Bound states of a tree with nine attractive vertices and two leads

The wires are FH, JK of length 1; DE, KL of length 2; AB, AC, BD, CF, EG, GI, HJ of length 3. Half-infinite leads start at C and F. A continuous ψ has the energy ∫ψ′² + Σαψ(vertex)², with α = −1 at B, C, E, F, G, H, I, J and K; α = 0 at L; α = 2 at A and D. Count the levels λ = −κ² below the continuum, and bound them.

Bounds on λ and κ are rounded outwards (lower ones down, upper ones up), and for the supersolution κ coth κℓ is rounded down and κ/sinh κℓ up. Percentages and factors come from the printed bounds, and are rounded up.

For given vertex values, named after the vertices, the least energy is approached with ψ linear on the wires and nearly constant on the leads:

8A²/3 − B²/3 − C²/3 + 17D²/6 − E²/6 + F²/3 − G²/3 + H²/3 − 2I²/3 + J²/3 + K²/2 + L²/2 − 2AB/3 − 2AC/3 − 2BD/3 − 2CF/3 − DE − 2EG/3 − 2FH − 2GI/3 − 2HJ/3 − 2JK − KL
= −(2/3)(I + G/2)² − (1/6)(G + 2E)² + (1/2)(E − D)² + (7/3)(D − B/7)² − (8/21)(B + 7A/8)² + (71/24)(A − 8C/71)² − (79/213)(C + 71F/79)² + (50/79)(F − 79H/50)² − (187/150)(H + 50J/187)² + (79/187)(J − 187K/79)² − (295/158)(K + 79L/295)² + (187/295)L².

With six negative squares, there are exactly six negative levels.

Cutting every wire at its midpoint lowers all levels, and forcing ψ = 0 at a vertex's neighbours raises the lowest. Either way, each attractive vertex is left at the centre of a star, whose κ solves one equation.

vertex | cut star | pinned star
B, G | κ[2 tanh(3κ/2)] = 1, κ ≤ 0.661 | κ[2 coth(3κ)] = 1, κ ≥ 0.429
C | κ[1 + 2 tanh(3κ/2)] = 1, κ ≤ 0.457 | κ[1 + 2 coth(3κ)] = 1, κ ≥ 0.23
E | κ[tanh(κ) + tanh(3κ/2)] = 1, κ ≤ 0.714 | κ[coth(2κ) + coth(3κ)] = 1, κ ≥ 0.323
F | κ[1 + tanh(κ/2) + tanh(3κ/2)] = 1, κ ≤ 0.524 | unbound: Σ1/ℓ = 4/3 ≥ 1
H, J | κ[tanh(κ/2) + tanh(3κ/2)] = 1, κ ≤ 0.816 | unbound: Σ1/ℓ = 4/3 ≥ 1
I | κ[tanh(3κ/2)] = 1, κ ≤ 1.082 | κ[coth(3κ)] = 1, κ ≥ 0.994
K | κ[tanh(κ/2) + tanh(κ)] = 1, κ ≤ 0.888 | unbound: Σ1/ℓ = 3/2 ≥ 1

So −1.18 ≤ λ₁ ≤ −0.988.

For given vertex values, the least energy plus κ²∫ψ² is a quadratic form. Its matrix Q has the diagonal α + κ×(leads) + Σκ coth κℓ and the off-diagonals −κ/sinh κℓ. At κ = 1.01, (κ coth κℓ, κ/sinh κℓ) is (1.318, 0.849) for ℓ = 1; (1.046, 0.273) for ℓ = 2; (1.014, 0.098) for ℓ = 3. Rounded down and applied to (1, 1, 1, 1, 1, 1, 3, 1, 21, 1, 1, 1), Q gives

A: 4.028×1 − 0.098×(1 + 1) = 3.832
B: 1.028×1 − 0.098×(1 + 1) = 0.832
C: 2.038×1 − 0.098×(1 + 1) = 1.842
D: 4.060×1 − 0.098×1 − 0.273×1 = 3.689
E: 1.060×1 − 0.273×1 − 0.098×3 = 0.493
F: 2.342×1 − 0.098×1 − 0.849×1 = 1.395
G: 1.028×3 − 0.098×(1 + 21) = 0.928
H: 1.332×1 − 0.849×1 − 0.098×1 = 0.385
I: 0.014×21 − 0.098×3 = 0
J: 1.332×1 − 0.098×1 − 0.849×1 = 0.385
K: 1.364×1 − 0.849×1 − 0.273×1 = 0.242
L: 1.046×1 − 0.273×1 = 0.773

Such a positive vector with no negative row (a supersolution) makes Q positive semidefinite, so λ₁ ≥ −1.0201. In general Q has one negative pivot for each level below −κ². Take the pivots from A to L.

At κ = 1.005 they are 4.02, 1.02, 2.02, 4.04, 1.03, 2.33, 1.01, 1.02, 0.00018, 1.32, 0.809, 0.949, and at 1.004 the negative one is I's −0.00085, so −1.0101 ≤ λ₁ ≤ −1.0080.
At κ = 0.769 they are 3.57, 0.562, 1.33, 3.59, 0.594, 1.73, 0.529, 0.496, −0.261, 0.926, 0.143, 0.0051, and at 0.768 the negative ones are I's −0.26 and L's −0.018, so −0.5914 ≤ λ₂ ≤ −0.5898.
At κ = 0.56 they are 3.20, 0.186, 0.745, 3.04, 0.239, 1.20, 0.0047, −0.049, −10.3, 1.66, 0.253, 0.033, and at 0.559 the negative ones are H's −0.052, I's −39 and L's −0.025, so −0.3136 ≤ λ₃ ≤ −0.3124.
At κ = 0.53 they are 3.15, 0.136, 0.664, 2.88, 0.190, 1.12, −0.116, −0.145, 0.016, 1.02, −0.129, 2.03, and at 0.529 the negative ones are G's −0.12, H's −0.15, I's −0.0012 and K's −0.12, so −0.2809 ≤ λ₄ ≤ −0.2798.
At κ = 0.455 they are 3.04, 0.017, 0.447, −0.775, 0.396, 0.917, −0.123, −0.399, 0.062, 0.639, −0.762, 0.882, and at 0.454 the negative ones are D's −1.2, G's −0.17, H's −0.42, I's −0.10 and K's −0.53, so −0.20703 ≤ λ₅ ≤ −0.20611.
At κ = 0.219 they are 2.76, −0.275, −0.052, 3.29, −0.160, 2.48, 0.362, −0.0037, −0.740, 31.4, 0.516, 0.077, and at 0.218 the negative ones are B's −0.28, C's −0.053, E's −0.16, H's −0.015, I's −0.85 and L's −0.043, so −0.04797 ≤ λ₆ ≤ −0.04752.

Against those upper bounds, κ² of the deepest cut stars overstates the binding energies by at most 17%, 34%, a factor of 2.2, a factor of 2.4, a factor of 2.5 and a factor of 9.2, and the supersolution, with κ set just above the numerical ground state's, overstates the first by at most 1.3%.